Ground-state bootstrap of a chain of double wells

On the whole of ℝ³, with ħ = 1, H = ½(p_x² + p_y² + p_z²) + V and
  V = −(x² + y² + z²) + (x⁴ + y⁴ + z⁴) + 0.25[(x² − y²)² + (y² − z²)²].
Bound the ground energy E₀ on both sides.

Bounds, including derived ones, are rounded outwards (lower ones down, upper ones up). Widths and growth factors come from the printed numbers, and keep two significant digits.

Expanded, V = 1.25x⁴ − 0.5x²y² + 1.5y⁴ − 0.5y²z² + 1.25z⁴ − x² − y² − z². The ground state is invariant under z → −z, y → −y, x → −x and (x, z) → (z, x). The partial derivatives of V are
  V_x = 5x³ − xy² − 2x
  V_y = −x²y + 6y³ − yz² − 2y
  V_z = −y²z + 5z³ − 2z
Stationarity, ⟨[H, O]⟩ = 0, gives
  O = xp_x: ⟨p_x²⟩ = 5⟨x⁴⟩ − ⟨x²y²⟩ − 2⟨x²⟩
  O = yp_y: ⟨p_y²⟩ = −⟨x²y²⟩ + 6⟨y⁴⟩ − ⟨y²z²⟩ − 2⟨y²⟩
So E₀ = ⟨ε⟩, with ε = 3.75x⁴ − 1.5x²y² + 4.5y⁴ − 1.5y²z² + 3.75z⁴ − 2x² − 2y² − 2z².

Every state has ⟨O†O⟩ ≥ 0, and the ground state also has ⟨O†[H, O]⟩ ≥ 0, as O cannot lower its energy. For O = ∂_x + W, with a polynomial W, these are ⟨P⟩ ≥ 0 and ⟨N⟩ ≥ 0, where
  P = xV_x + W² − W_x, N = ½V_xx − 2WV_x + 0.5|∇W|², and likewise in the other variables.

From below:
  O = ∂_x + 0.8x: P₁ = 5x⁴ − x²y² − 1.36x² − 0.8
  O = ∂_y + 0.8y: P₂ = −x²y² + 6y⁴ − y²z² − 1.36y² − 0.8
  O = ∂_z + 0.8z: P₃ = −y²z² + 5z⁴ − 1.36z² − 0.8
  ε − 0.5P₁ − 0.5P₂ − 0.5P₃ = 1.25x⁴ − 0.5x²y² + 1.5y⁴ − 0.5y²z² + 1.25z⁴ − 1.32x² − 1.32y² − 1.32z² + 1.2
This equals −0.16 + vᵀGv, where the positive pivots of G's Gaussian elimination show that it is a sum of squares:
  v = (z², y², x², 1), G = [1.25, −0.25, 0, −0.66; −0.25, 1.5, −0.25, −0.66; 0, −0.25, 1.25, −0.66; −0.66, −0.66, −0.66, 1.36], pivots ≈ 1.3, 1.5, 1.2, 0.053
Hence E₀ ≥ −0.16.

From above:
  O = ∂_x + 3.3x: N₄ = −33x⁴ + 6.6x²y² + 20.7x² − 0.5y² + 4.445
  O = ∂_y + 3.7y: N₅ = 7.4x²y² − 44.4y⁴ + 7.4y²z² − 0.5x² + 23.8y² − 0.5z² + 5.845
  O = ∂_z + 3.3z: N₆ = 6.6y²z² − 33z⁴ − 0.5y² + 20.7z² + 4.445
  −ε − 0.12N₄ − 0.11N₅ − 0.12N₆ = 0.21x⁴ − 0.106x²y² + 0.384y⁴ − 0.106y²z² + 0.21z⁴ − 0.429x² − 0.498y² − 0.429z² − 1.70975
This equals −2.55 + vᵀGv:
  v = (z², y², x², 1), G = [0.21, −0.053, 0, −0.2145; −0.053, 0.384, −0.053, −0.249; 0, −0.053, 0.21, −0.2145; −0.2145, −0.249, −0.2145, 0.84025], pivots ≈ 0.21, 0.37, 0.20, 0.045
Hence E₀ ≤ 2.55.

Give weight 1 to x, y and z and weight 2 to each momentum. Both conditions, for all O up to a total weight, and stationarity, for products of two such O, form a semidefinite program in the moments. Its least and greatest ⟨H⟩ bound E₀, and its duals are checked exactly. The width between the bounds is relative to the zero-point energy, E₀ − min V ≈ 1.96.

constraints | free moments | lower | upper | width | seconds
⟨V⟩ with position moments only | 6 | −0.7501 | none | — | 0.03
weight 2, without ⟨O†[H, O]⟩ ≥ 0 | 6 | −0.11 | none | — | 0.03
weight 2 (13 operators) | 6 | −0.11 | 2.47 | 1.3 | 0.05
weight 3 (32 operators) | 14 | 1.183 | 1.51 | 0.17 | 0.1
weight 4 (71 operators) | 27 | 1.21127 | 1.224 | 0.0065 | 0.3
weight 5 (140 operators) | 49 | 1.2115392 | 1.211598 | 3.0×10⁻⁵ | 0.9
weight 6 (259 operators) | 81 | 1.21154232 | 1.21154288 | 2.9×10⁻⁷ | 5

Trial states give E₀ ≤ 1.2139 (Hartree product) and E₀ ≤ 1.21154254 (24 oscillator states a variable). The bootstrap's upper bound passes the first at weight 5.

With constraints left out at weight 5, each bound's distance from the opposite end of the best interval, [1.21154232, 1.21154254], grows by the factor in brackets:

restriction | lower | upper
no product of two momenta | 1.21119 (×110) | 1.2146 (×55)
no O above weight 2 mixes variables | 1.2087 (×850) | 1.227 (×280)
⟨O†[H, O]⟩ ≥ 0 only to weight 4, stationarity kept | 1.21127 (×82) | 1.224 (×220)
⟨O†O⟩ only to weight 4 | 1.211522 (×6.1) | 1.2149 (×60)
no O of weight 5 acts on y | 1.21137 (×52) | 1.2167 (×93)

The same constraints bound other means. The further columns are uncertified.

mean of | certified at weight 5 | a loose optimum at weight 2, without ⟨O†[H, O]⟩ ≥ 0 | Hartree product state
x² | [0.35704, 0.35707] | 0.6486 | 0.36
y² | [0.33970, 0.33974] | 0.65 | 0.34
x²y² | [0.12598, 0.12604] | 0.42 | 0.12
x²z² | [0.12765, 0.12774] | 0.42 | 0.13
x⁴ | [0.31973, 0.31976] | 0.4207 | 0.32
p_x² | [0.75859, 0.75864] | 0.39 | 0.76

The loose optimum has ⟨x⁴⟩/⟨x²⟩² = 1.00, as if |x| took a single value, while the true ratio is in [2.507, 2.509]. O = x − 0.11x³ + 0.02xy² has zero mean, ⟨O[H, O]⟩ ≤ 0.4058 and ⟨O²⟩ ≥ 0.2963, so E₁ − E₀ ≤ 1.370 (diagonalization gives 1.366). The harmonic approximation min V + ½Σω, with min V ≈ −0.75 and ω ≈ 2, 2.24, 2.65, gives 2.695, which is provably too high.